Random isotopes in a harmonic triangular tube: the zero-point energy

Atoms of mass 1 on the infinite triangular tube (three legs, joined by a triangle of rungs at every step) have one displacement x each. A site has 2 leg bonds and 2 rung bonds. A bond costs ½K(x_i − x_j)², with K = 1 (leg) and 1 (rung). Independently, with probability 3/4, each atom has its mass multiplied by 9.
Bound the quantum ground-state energy per atom, e, with ħ = 1.

Bounds and ranges, including those in percent, are rounded outwards (lower ends down, upper ends up). Gaps and other percentages come from the printed bounds.

Let ξ = 1 or 1/9 be the factor on an atom's inverse mass, so that ξ_k = ⟨ξᵏ⟩ = 1/3, 7/27, 61/243, 547/2187, 4921/19683. With D the force-constant matrix in mass-weighted coordinates, e = ½ tr √D per atom. This is 0.94978 to 0.94982 if every ξ = 1, and 0.31659 to 0.31661 if every ξ = 1/9. It is jointly concave in the ξ's and, as a trace norm, jointly convex in their square roots. By Jensen's inequality, the uniform crystal with ξ = 1/3 gives e ≤ 0.5484, and that with ξ = 1/4 = ⟨√ξ⟩² gives e ≥ 0.4748. The latter is also the energy of two pure domains, up to rounding.

At most μ₀ = 1 mode per atom can have ω > 0. The moments μ_k = tr Dᵏ per atom are sums over closed walks on the atoms. Staying has the weight 4/m, and stepping along a bond −K/m. Using one atom j times brings a factor ξ_j:
μ₁ = 4ξ₁ = 4/3
μ₂ = 16ξ₂ + 4ξ₁² = 124/27
μ₃ = 64ξ₃ + 48ξ₁ξ₂ − 2ξ₁³ = 4894/243
μ₄ = 256ξ₄ + 256ξ₁ξ₃ + 132ξ₂² − 8ξ₁²ξ₂ + 8ξ₁⁴ = 205996/2187
μ₅ = 1024ξ₅ + 1280ξ₁ξ₄ + 1360ξ₂ξ₃ + 80ξ₁²ξ₃ + 70ξ₁ξ₂² + 140ξ₁³ξ₂ − 20ξ₁⁵ = 8981374/19683

Now 2e sums ω over the modes, and μ_k sums ω²ᵏ. By Hölder's inequality, e ≤ ½√(μ₀μ₁) ≤ 0.5774 and e ≥ ½√(μ₁³/μ₂) ≥ 0.3592. Polynomials that are nonnegative for ω ≥ 0 and have no odd power beyond ω, summed over the modes, do better:
(ω − 0.5)²(ω − 2)²(ω² + 5ω + 7.25) = ω⁶ − 9.5ω⁴ + 35.8125ω² − 31.25ω + 7.25 ≥ 0, so 62.5e ≤ 7.25μ₀ + 35.8125μ₁ − 9.5μ₂ + μ₃, or e ≤ 0.5042.
ω(ω − 1)²(ω − 2)²(11ω³ + 66ω² + 139ω + 108) = 11ω⁸ − 114ω⁶ + 411ω⁴ − 740ω² + 432ω ≥ 0, so 864e ≥ 740μ₁ − 411μ₂ + 114μ₃ − 11μ₄, or e ≥ 0.4154.

Such polynomials with n double roots need the moments up to μ_2n, and the best roots are Gauss nodes. The moments are exact, from an expansion in the fluctuations of ξ with the listed number of terms.
n | μ_2n/μ_(2n−1) | terms | e ≥ | e ≤ | gap/upper bound | seconds from n − 1 to n
2 | 4.68 | 194 | 0.433 | 0.494 | 12% | 0.003
3 | 4.98 | 942 | 0.4652 | 0.4872 | 4.5% | 0.005
4 | 5.20 | 4144 | 0.4704 | 0.4845 | 2.9% | 0.01
5 | 5.38 | 16572 | 0.4724 | 0.4822 | 2.0% | 0.03
6 | 5.51 | 64328 | 0.4747 | 0.4812 | 1.4% | 0.1
8 | 5.70 | 872662 | 0.4761 | 0.4802 | 0.85% | 3
9 | 5.78 | 3137994 | 0.4766 | 0.4798 | 0.67% | 11
In all, 0.4766 ≤ e ≤ 0.4798.

The random mixture lies 0.3% to 1.1% above two pure domains, so zero-point motion strictly favours demixing. At other probabilities, with n = 8 or the domains for the lower bound:
probability | μ₁ | μ₂ | e ≥ | e ≤ | excess over domains
0.1 | 164/45 | 17.740 | 0.88735 | 0.88979 | 0.09% to 0.38%
0.25 | 28/9 | 1172/81 | 0.7940 | 0.7973 | 0.3% to 0.8%
0.5 | 20/9 | 28/3 | 0.6363 | 0.6401 | 0.4% to 1.1%
0.9 | 0.8 | 436/225 | 0.37990 (domains) | 0.38284 | at most 0.78%